Two-sided bounds on the three lowest triplet M = 0⁻ levels of charges −1, −1, +3/2 with masses 1, 1, ∞ in a plane

Particles 1, 2 and 3 have charges −1, −1, +3/2 and masses 1, 1, ∞, and move in a continuous plane, with 1/r potentials. The first two are identical, with spin ½. With ħ = 1,
H = p₁²/2 + p₂²/2 − 1.5/r₁ − 1.5/r₂ + 1/r₁₂,
where r₁ and r₂ are measured from particle 3.
The triplet M = 0⁻ sector has angular momentum 0, odd parity under reflection and antisymmetry in the positions of 1 and 2. It has no s orbitals, so its continuum starts at E∞ = −0.5, the 2p energy of the pair (1, 3). Enclose its lowest levels E₁ ≤ E₂ ≤ E₃, relative to the binding energies Bₖ = E∞ − Eₖ.

Bounds and the final ranges are rounded outwards (lower ends down, upper ends up). Gaps, shortfalls and percentages come from the printed numbers, unless stated otherwise.

Dropping the repulsion. Removing the positive term 1/r₁₂ lowers every level and leaves the hydrogenic energies −1.125/(n₁ − ½)² − 1.125/(n₂ − ½)², of which those with both particles above 2p lie in the continuum. So E₁ ≥ −1.00000 (2p²), E₂ ≥ −0.68000 (2p3p), E₃ ≥ −0.59184 (2p4p) and E₄ ≥ −0.55556 (2p5p). These products are antisymmetrized and coupled to M = 0⁻. The radial functions begin 2p ∝ r exp(−r), 3p ∝ r(1 − 0.4r) exp(−0.6r), 4p ∝ r(1 − (4/7)r + (3/49)r²) exp(−(3/7)r) and 5p ∝ r(1 − (2/3)r + (1/9)r² − 0.00494r³) exp(−(1/3)r).

Bazley's projection. Part of the repulsion can be put back: summed over the lowest j of these states, Cauchy–Schwarz gives 1/r₁₂ ≥ Σ |m⟩(D⁻¹)ₘₙ⟨n| with Dₘₙ = ⟨m|r₁₂|n⟩. For 2p², 2p3p, 2p4p and 2p5p,
D ≈ [2.90, −0.821, −0.334, −0.198; −0.821, 6.32, −1.76, −0.725; −0.334, −1.76, 12.2, −3.29; −0.198, −0.725, −3.29, 20.1],
D⁻¹ ≈ [0.363, 0.0537, 0.0201, 0.00880; 0.0537, 0.175, 0.0299, 0.0117; 0.0201, 0.0299, 0.0912, 0.0162; 0.00880, 0.0117, 0.0162, 0.0529],
whose diagonal keeps 84%, 82%, 81% and 76% of their mean repulsions 0.430, 0.214, 0.112 and 0.0693. Adding such a matrix, unrounded, to the j energies and diagonalizing gives the bounds below, for some of the j tried. States left out keep their energies, and are named in brackets where they set a bound.
j | up to | E₁ ≥ | E₂ ≥ | E₃ ≥ | E₄ ≥
1 | 2p² | −0.68000 (2p3p) | −0.65509 | −0.59184 (2p4p) | −0.55556 (2p5p)
2 | 2p3p | −0.65721 | −0.59184 (2p4p) | −0.55556 (2p5p) | −0.53720 (2p6p)
3 | 2p4p | −0.65688 | −0.55556 (2p5p) | −0.53720 (2p6p) | −0.52884
4 | 2p5p | −0.65671 | −0.53720 (2p6p) | −0.52926 | −0.52663 (2p7p)
5 | 2p6p | −0.65662 | −0.52926 | −0.52663 (2p7p) | −0.52000 (2p8p)
7 | 2p8p | −0.65653 | −0.52926 | −0.51558 (2p9p) | −0.51311
8 | 2p9p | −0.65650 | −0.52926 | −0.51311 | −0.51247 (2p10p)
9 | 2p10p | −0.65649 | −0.52926 | −0.51311 | −0.51021 (2p11p)

Temple and Lehmann. Take the bound on E₄ as ρ = −0.51021. No level lies between E₃ and ρ, so (H − E₃)(H + 0.51021) ≥ 0. Any ψ with ⟨H⟩ < −0.51021 and variance σ² then gives E₃ ≥ ⟨H⟩ − σ²/(−0.51021 − ⟨H⟩). Temple's bound uses the third Rayleigh–Ritz function, and Lehmann's the function that maximizes the right-hand side, among
ψ = AP(Ω) exp(−r₁ − 0.24r₂) + AP(Ω − 2) exp(−1.2r₁ − 1.2r₂) − (1 ↔ 2),
where A = x₁y₂ − y₁x₂, and each P(n) is any polynomial of degree n in r₁, r₂, r₁₂ (absent for n < 0). For φ = A exp(−r₁ − 0.24r₂), with θᵢ the angle at particle i,
Hφ/φ ≈ −0.5288 − 1.14/r₂ + 1/r₁₂,
[H, r₁₂]φ/φ ≈ −3/r₁₂ + cos θ₁ + 0.24 cos θ₂,
so a factor 1 + (1/3)r₁₂ cancels φ's pole at r₁₂ = 0. The table gives the Ritz upper bound, that function's variance, the two lower bounds, and the gap from Lehmann to Ritz.
Ω | terms | Ritz | σ² | Temple | Lehmann | gap/B₃ | seconds
1 | 4 | −0.126 | 0.120 | – | – | – | 0.1
2 | 11 | −0.507 | 0.00237 | – | – | – | 0.2
3 | 23 | −0.51189 | 1.73e-4 | −0.62 | −0.526 | 1.1 | 0.3
4 | 42 | −0.51243 | 3.676e-5 | −0.529 | −0.5147 | 0.18 | 0.4
5 | 69 | −0.51250 | 3.97e-6 | −0.5143 | −0.51266 | 0.013 | 0.7
7 | 154 | −0.5125115 | 4.69e-8 | −0.512532 | −0.5125150 | 2.8e-4 | 2
9 | 290 | −0.51251156 | 2.30e-9 | −0.5125126 | −0.51251206 | 4.0e-5 | 6
Up to Ω = 2 the Ritz value exceeds −0.51021, so no lower bound is given. Interval arithmetic certifies −0.51251206 ≤ E₃ ≤ −0.51251156, and the upper bound gives the scale B₃ ≈ 0.01251.

A certificate of 10 terms:
ψ = (1 − 0.35r₂ + 0.041r₂² − 0.0052r₂r₁₂ − 0.0036r₂³ + 0.00034r₂²r₁₂ + 0.00015r₂⁴) A exp(−r₁ − 0.24r₂) + (−0.19r₂² − 0.29r₁r₂ + 0.41r₂r₁₂) A exp(−1.2r₁ − 1.2r₂) − (1 ↔ 2)
has ⟨H⟩ ≈ −0.513036 and σ² ≈ 2.11e-5. Subtracting 2.11e-5/0.002826 gives E₃ ≥ −0.5206, which is 0.65 B₃ short of the upper bound. Refitting without each term in turn, with unrounded coefficients, multiplies the shortfall by 1.4, 1.4, 1.3, 1.3, 1.4, 1.3, 1.9, 1.1, 1.3, 1.4. With so few terms the bound is still weaker than Bazley's −0.51311.

What mattered for E₃. With the space at Ω = 5 restricted in one way at a time, the unrounded bounds lie this far from the unrounded Ritz value at Ω = 9, in units of B₃:
restriction | terms | Ritz above | Lehmann below
full space | 69 | 5.7e-4 | 0.011
without exp(−1.2r₁ − 1.2r₂) | 56 | 0.0020 | 0.43
no r₁₂ in P | 27 | 0.017 | 0.71
even powers of r₁₂ in P | 42 | 0.0023 | 0.61
P linear in r₁₂ | 46 | 6.0e-4 | 0.065
P quadratic in r₁₂ | 58 | 5.7e-4 | 0.015
exact cusps for each exponential | 44 | 0.0048 | 0.44

Level 2. The lower bound on E₃, rounded down, now serves as ρ = −0.5126, with
ψ = AP(Ω) exp(−r₁ − 0.34r₂) + AP(Ω − 2) exp(−1.2r₁ − 1.2r₂) − (1 ↔ 2). Its first term has Hφ/φ ≈ −0.5578 − 0.99/r₂ + 1/r₁₂.
Ω | terms | Ritz | σ² | Temple | Lehmann | gap/B₂ | seconds
1 | 4 | −0.5221 | 0.00397 | −0.94 | −0.64 | 4.3 | 0.1
2 | 11 | −0.5267 | 3.82e-4 | −0.554 | −0.541 | 0.52 | 0.2
3 | 23 | −0.5272 | 6.75e-5 | −0.5319 | −0.5293 | 0.077 | 0.2
4 | 42 | −0.527264 | 3.77e-6 | −0.52753 | −0.52743 | 0.0061 | 0.4
5 | 69 | −0.527266 | 4.04e-7 | −0.527294 | −0.527282 | 5.9e-4 | 0.6
7 | 154 | −0.52726610 | 2.37e-8 | −0.5272678 | −0.52726708 | 3.6e-5 | 2
9 | 290 | −0.527266101 | 4.24e-9 | −0.52726640 | −0.52726627 | 6.2e-6 | 6
So −0.52726627 ≤ E₂ ≤ −0.527266101, and the upper bound gives the scale B₂ ≈ 0.02727.

A certificate of 9 terms:
ψ = (1 − 0.062r₂² − 0.013r₂r₁₂ + 0.000074r₁r₂²) A exp(−r₁ − 0.34r₂) + (2 + 0.48r₁₂ − 0.31r₁r₂ + 1.1r₂r₁₂ − 0.13r₁₂²) A exp(−1.2r₁ − 1.2r₂) − (1 ↔ 2)
has ⟨H⟩ ≈ −0.52687 and σ² ≈ 6.25e-5. Subtracting 6.25e-5/0.01427 gives E₂ ≥ −0.5313, which is 0.15 B₂ short of the upper bound. Refitted without each term in turn, the shortfall grows by factors of 11, 28, 3.0, 1.0, 3.6, 1.5, 1.7, 3.7, 1.4. With so few terms the bound is still weaker than Bazley's −0.52926.

Uncertified moments of three trial functions for E₂, where a cusp is the mean logarithmic slope of ψ/A at contact:
function | Ritz, Ω = 2 | Lehmann, Ω = 2 | Ritz, Ω = 9
⟨r₁⟩ = ⟨r₂⟩ | 7.295 | 7.571 | 7.726
⟨r₁₂⟩ | 12.83 | 13.36 | 13.67
⟨1/r₁₂⟩ | 0.09505 | 0.08630 | 0.09102
cusp in r₁ (Kato's value: −1) | −1.004 | −1.003 | −1.000
cusp in r₁₂ (Kato's value: 1/3) | 0.123 | 0.187 | 0.331

Level 1. The lower bound on E₂, rounded down, now serves as ρ = −0.528, with
ψ = AP(Ω) exp(−r₁ − 0.78r₂) + AP(Ω − 2) exp(−2.2r₁ − 2.2r₂) − (1 ↔ 2). Its first term has Hφ/φ ≈ −0.8042 − 0.33/r₂ + 1/r₁₂.
Ω | terms | Ritz | σ² | Temple | Lehmann | gap/B₁ | seconds
0 | 1 | −0.609 | 0.0365 | −1.06 | −1.06 | 3.2 | 0.02
1 | 4 | −0.6380 | 8.692e-4 | −0.6460 | −0.6441 | 0.044 | 0.03
2 | 11 | −0.63870 | 2.06e-4 | −0.6406 | −0.63947 | 0.0055 | 0.07
3 | 23 | −0.63875 | 2.47e-5 | −0.63898 | −0.63890 | 0.0011 | 0.1
5 | 69 | −0.63875603 | 6.64e-7 | −0.6387621 | −0.6387593 | 2.4e-5 | 0.4
7 | 154 | −0.638756074 | 8.59e-9 | −0.638756152 | −0.638756118 | 3.2e-7 | 1
9 | 290 | −0.6387560744 | 6.71e-10 | −0.6387560805 | −0.6387560780 | 2.6e-8 | 7
So −0.6387560780 ≤ E₁ ≤ −0.6387560744, and the upper bound gives the scale B₁ ≈ 0.1388.

A certificate of 8 terms:
ψ = (1 + 0.31r₂ − 0.39r₁ + 0.24r₁₂ − 0.018r₂r₁₂ + 0.044r₁r₁₂ − 0.0089r₁₂² + 0.0041r₂³) A exp(−r₁ − 0.78r₂) − (1 ↔ 2)
has ⟨H⟩ ≈ −0.638663 and σ² ≈ 9.74e-5. Subtracting 9.74e-5/0.110663 gives E₁ ≥ −0.63955, which is 0.0057 B₁ short of the upper bound. Refitted without each term in turn, the shortfall grows by factors of 79, 4.7, 10, 26, 1.2, 3.3, 1.6, 1.6.

Lehmann's bound on E₁ at Ω = 5, with other proved values of ρ, each rounded down, and its shortfall from the upper bound −0.6387560744:
level that ρ bounds, and how | ρ | E₁ ≥ | shortfall/B₁
E₂, Bazley, j = 2 | −0.5919 | −0.6387638 | 5.6e-5
E₂, Bazley, j = 9 | −0.53 | −0.6387594 | 2.4e-5
E₂, as above | −0.528 | −0.6387593 | 2.3e-5
Lehmann's method can also skip a level. Bazley gives E₃ ≥ −0.514, and if (H − E)(H + 0.514) is negative on a two-dimensional space, then two levels lie in between, so E₁ > E. At Ω = 5 that gives E₁ ≥ −0.6387589, and cuts the shortfall from 2.3e-5 to 2.0e-5 B₁.
Taking E∞ for ρ, as if no level lay between, would return −0.53, which exceeds the upper bound and is false.

Bazley's slack. At j = 9, with an eigenvector of about 0.943 2p² − 0.325 2p3p − 0.061 2p4p − 0.029 2p5p + …, the bound E₁ ≥ −0.65649 falls short of the best upper bound by 0.13 B₁. By the unrounded bounds, adding the single state 3p² recovers 0.16% of the shortfall, 3d² 8.5% and 3p4p 0.071%. These gains needn't add, and these states together recover 9.3%.

What follows. Far out, the outer particle feels −0.5/r, so B = 0.125/ν² defines an effective quantum number ν. The last 3 columns show how far each lower bound falls short of the best upper one, divided by that level's scale.
k | Bₖ | ν | no repulsion | Bazley | Lehmann
1 | 0.1387560744 to 0.1387560780 | 0.949 to 0.950 | 2.6 | 0.13 | 2.6e-8
2 | 0.027266101 to 0.027266270 | 2.141 to 2.142 | 5.6 | 0.073 | 6.2e-6
3 | 0.01251156 to 0.01251206 | 3.160 to 3.161 | 6.3 | 0.048 | 4.0e-5